TE gap above band 1 of a square photonic crystal of square holes, with plane group p4mm

Light in the plane of an infinite crystal obeys −∇·(∇H/ε) = (2πν)² H, for the field perpendicular to the plane, where ν is 1 over the vacuum wavelength. The cell is spanned by perpendicular vectors of length 1. With centres in fractional coordinates, ε = 1 in a square of side 0.68 (parallel to the axes) centred at (1/2, 1/2); and ε = 12 elsewhere. Bound max ν₁(k) and min ν₂(k) over the Brillouin zone.

Bounds, including that on |k|, are rounded outwards (lower ones down, upper ones up). So are the percentages that bound gap/midgap, which come from the printed bounds on ν.

Wave vectors are listed in the reciprocal basis, so exp(2πi G·r) is periodic for integers G = (h, j), and |G|² = h² + j². The squares fill f = 0.68² ≈ 0.4624 of the cell. So 1/ε has mean 0.5072 and Fourier coefficients (11/12) × f F S, where F is the product of sin x/x at x = π × side × each Cartesian component of G, and S is the mean of exp(−2πi G·r) over the centres. These are the first few, with each entry calculated from unrounded values:

G | G² | F | S | coefficient
(1, 0) | 1 | 0.395 | −1 | −0.1675
(1, 1) | 2 | 0.156 | 1 | 0.0662
(2, 0) | 4 | −0.212 | 1 | −0.0898
(2, 1) | 5 | −0.084 | −1 | 0.0355
(2, 2) | 8 | 0.045 | 1 | 0.0190
(3, 0) | 9 | 0.020 | −1 | −0.0083
(3, 1) | 10 | 0.008 | 1 | 0.0033

Write [g] for a function's matrix in the kept plane waves. Ritz's method, with [1/ε], gives upper bounds. By Cauchy–Schwarz, multiplication by a positive g is at least the operator that is [1/g]⁻¹ on those waves and 0 on the rest. Apply that to g = 1/ε − 1/c, with a constant c > 12. The omitted waves then decouple and see ε = c. So replacing [1/ε] by 1/c + [1/g]⁻¹ gives lower bounds, so long as each omitted wave has |k + G|² ≥ cν².

For example, at k = (1/2, 0) keep the two waves with |k + G|² = 0.25, the next having 1.25. The better standing wave puts 0.4624 − 0.1828 of its squared gradient in the squares, so its Ritz value is ν² ≈ 0.25×(0.2796/1 + 0.7204/12), and ν₁ ≤ 0.292. For ν = 0.162, c ≈ 47.63, and the replacement's smaller eigenvalue is 1/c + 1/(0.2796×1.0214 + 0.7204×16.042) ≈ 0.1054, at least ν²/|k|² ≈ 0.1050. So ν₁ ≥ 0.162 there.

Symmetry and time reversal leave 1/8 of the zone, a triangle with corners Γ = (0, 0), X = (1/2, 0) and M = (1/2, 1/2). There |k| ≤ 0.7072, so c = (least omitted |G| − 0.7072)²/0.42², rounded down, serves up to ν = 0.42. The usual inverse rule, [ε]⁻¹, is the limit c → ∞, which has no such guarantee. Where a coarse search puts the edges:

waves | next G² | c | ν₁ at M | ν₂ at X | ν₂ by the inverse rule | time
21 | 8 | 25.5 | [0.241, 0.304] | [0.265, 0.362] | 0.282 | 5 ms
61 | 20 | 80.3 | [0.247, 0.266] | [0.289, 0.330] | 0.291 | 10 ms
193 | 64 | 301 | [0.2492, 0.2588] | [0.295, 0.319] | 0.296 | 59 ms
593 | 193 | 985 | [0.2498, 0.2549] | [0.298, 0.312] | 0.299 | 0.7 s

With 593 waves, the symmetry points and corners have:

k | vacuum ν² | ν₁ | ν₂
Γ | 0, 1 (×4) | [0.000, 0.001] | [0.400, 0.415]
X | 1/4 (×2) | [0.172, 0.176] | [0.298, 0.312]
M | 1/2 (×4) | [0.249, 0.255] | [0.322, 0.338]

The quadratic form is convex in k. So on a triangle, the top Ritz value in the centre's lowest state is greatest at a corner, and bounds ν₁ from above. Five triangles give ν₁ ≤ 0.275:

corners | its ν there
Γ, X, (1/4, 1/4) | 0.159, 0.265, 0.185
(1/4, 1/4), X, (1/2, 1/4) | 0.219, 0.222, 0.234
(1/4, 1/4), (1/2, 1/4), (3/8, 3/8) | 0.188, 0.245, 0.233
(3/8, 3/8), (1/2, 1/4), (1/2, 3/8) | 0.243, 0.226, 0.247
(3/8, 3/8), (1/2, 3/8), M | 0.244, 0.248, 0.275

For ν₂, take the lower-bound form, replace it by its tangent in k at the centre, and add a large penalty, of rank one, on its own lowest state there. The least eigenvalue is then at most ν₂², and concave in k, so it's least at a corner. Five triangles give ν₂ ≥ 0.279:

corners | its ν there
Γ, (1/4, 0), (1/4, 1/4) | 0.391, 0.346, 0.328
(1/4, 0), (3/8, 1/8), (1/4, 1/4) | 0.346, 0.314, 0.338
(1/4, 0), X, (3/8, 1/8) | 0.343, 0.279, 0.316
(1/4, 1/4), X, (1/2, 1/4) | 0.332, 0.281, 0.299
(1/4, 1/4), (1/2, 1/4), M | 0.329, 0.299, 0.311

Now bisect the worst cell repeatedly, each half keeping its parent's bound if that is better.

triangles | max ν₁ ≤ | min ν₂ ≥ | gap/midgap ≥ | time
1 + 1 | 0.380 | 0.193 | not proved | 0.4 s
5 + 5 | 0.275 | 0.279 | 1.4% | 2.0 s
20 + 20 | 0.255 | 0.298 | 15.5% | 9.0 s

So 0.255 < ν < 0.298 has no TE mode. Conversely ν₁ ≥ 0.2498 at M and ν₂ ≤ 0.312 at X, which encloses both edges and limits the ratio to 22.2%. Before rounding, the cutoff's uncertainty in those two levels makes up nearly all of the enclosures' combined width. Those two Ritz states hold 94% and 58% of their electric energy where ε = 12.

TM modes fill this gap: band 3 runs from below 0.246 at M to above 0.36 at Γ.

With 293 waves and other sizes:

side | max ν₁ | min ν₂
0.59 | [0.230, 0.236] | [0.247, 0.261]
0.65 | [0.242, 0.249] | [0.278, 0.296]
0.71 | [0.257, 0.268] | [0.317, 0.337]
0.77 | [0.279, 0.293] | [0.364, 0.389]

Raising ε anywhere lowers every frequency, so 0.268 < ν < 0.278 stays free of TE modes even if each side errs independently by up to 0.03.